Particular solutions in a notched hexagon

The vertices are A(0, 0), B(6, 0), C(8, 2), D(6, 5), E(6, 2) and F(3, 4), anticlockwise. Enclose the lowest eigenvalues of the continuum −∇² with hard walls.

Bounds are rounded outwards (lower ones down, upper ones up), and the relative error ε is rounded up.

In polar coordinates about a corner, with θ = 0 on the next side and continuous across the polygon, write [ν] = J_ν(1.18r) sin νθ. If ν is a multiple of 180°/angle, this vanishes on both adjacent sides. The sum u of the terms below solves −∇²u = 1.18²u exactly, and is fitted to be small on the walls. Every fit starts from an accurate finite-element estimate of the level.

corner | angle | terms | r, θ at (3.5, 1.5) | value there
A | 53.13° | −0.58[3.388] | 3.808, 23.2° | −0.237
B | 135° | −0.21[4/3] − 0.56[8/3] + 0.91[4] | 2.915, 104.0° | 0.344
C | 101.31° | 0.39[1.777] + 1.07[3.553] | 4.528, 62.7° | −0.338
D | 33.69° | 0.05[5.343] | 4.301, −35.5° | 0.002
E | 303.69° | 0.35[0.593] + 0.63[1.185] + 0.92[1.778] + 0.58[2.371] + 0.37[2.964] + 0.05[3.556] − 1.17[4.149] | 2.550, 45.0° | 1.020
F | 93.18° | 0.41[1.932] − 0.46[3.863] | 2.550, 48.2° | 0.208

side | u at its midpoint, corner by corner | proved bound on its size along the side
AB | −0.288 − 0.005 + 0.402 − 0.064 = 0.045 | 0.056
BC | 0.075 + 0.009 − 0.078 + 0.024 = 0.030 | 0.059
CD | 0.130 + 0.033 + 0.051 − 0.208 = 0.006 | 0.058
DE | 0.154 − 0.223 + 0.303 − 0.242 = −0.008 | 0.023
EF | −0.072 − 0.219 + 0.322 + 0.0004 ≈ 0.031 | 0.053
FA | 0.404 + 0.011 + 0.015 − 0.406 = 0.024 | 0.052

On the disc of radius 1.5 about (3.5, 1.5), the angular mean of u is 0.999 J₀(1.18r), whose square integrates to 0.999²π×1.5²(J₀² + J₁²), with J₀ = 0.357 and J₁ = 0.581 at the rim. So ‖u‖ ≥ 1.81. Then ε = (wall maximum)√area/‖u‖ ≤ 0.059√20/1.81 ≤ 0.15, and Moler–Payne puts a level between 1.18²/(1 ± ε), in [1.21, 1.64]. It is λ₁, since finite elements prove λ₂ ≥ 2.68. Longer sums, with the wavenumber refitted, give:

terms | relative error ε | lower | upper | time
24 | 0.022 | 1.407 | 1.471 | 0.3 s
32 | 0.0014 | 1.4366 | 1.4407 | 0.3 s
40 | 0.00020 | 1.43834 | 1.43893 | 0.3 s
48 | 2.8×10⁻⁵ | 1.438593 | 1.438675 | 0.6 s

With one corner left out and all 40 terms placed at the others, ε is 0.70 without E (ν = 0.593), 0.017 without B (ν = 4/3), 0.0011 without F (ν = 1.932), 0.00028 without C (ν = 1.777), 0.00017 without D (ν = 5.343) and 0.00013 without A (ν = 3.388).

Higher levels are enclosed in the same way, and numbered by finite-element bounds on their neighbours.

level | the one before ≤ | the next ≥ | ε, 48 terms | enclosure
2 | 1.44 | 3.75 | 0.00015 | 2.71835 to 2.71917
3 | 2.72 | 4.24 | 9.7×10⁻⁵ | 3.81368 to 3.81443
4 | 3.82 | 5.17 | 0.00034 | 4.3446 to 4.3476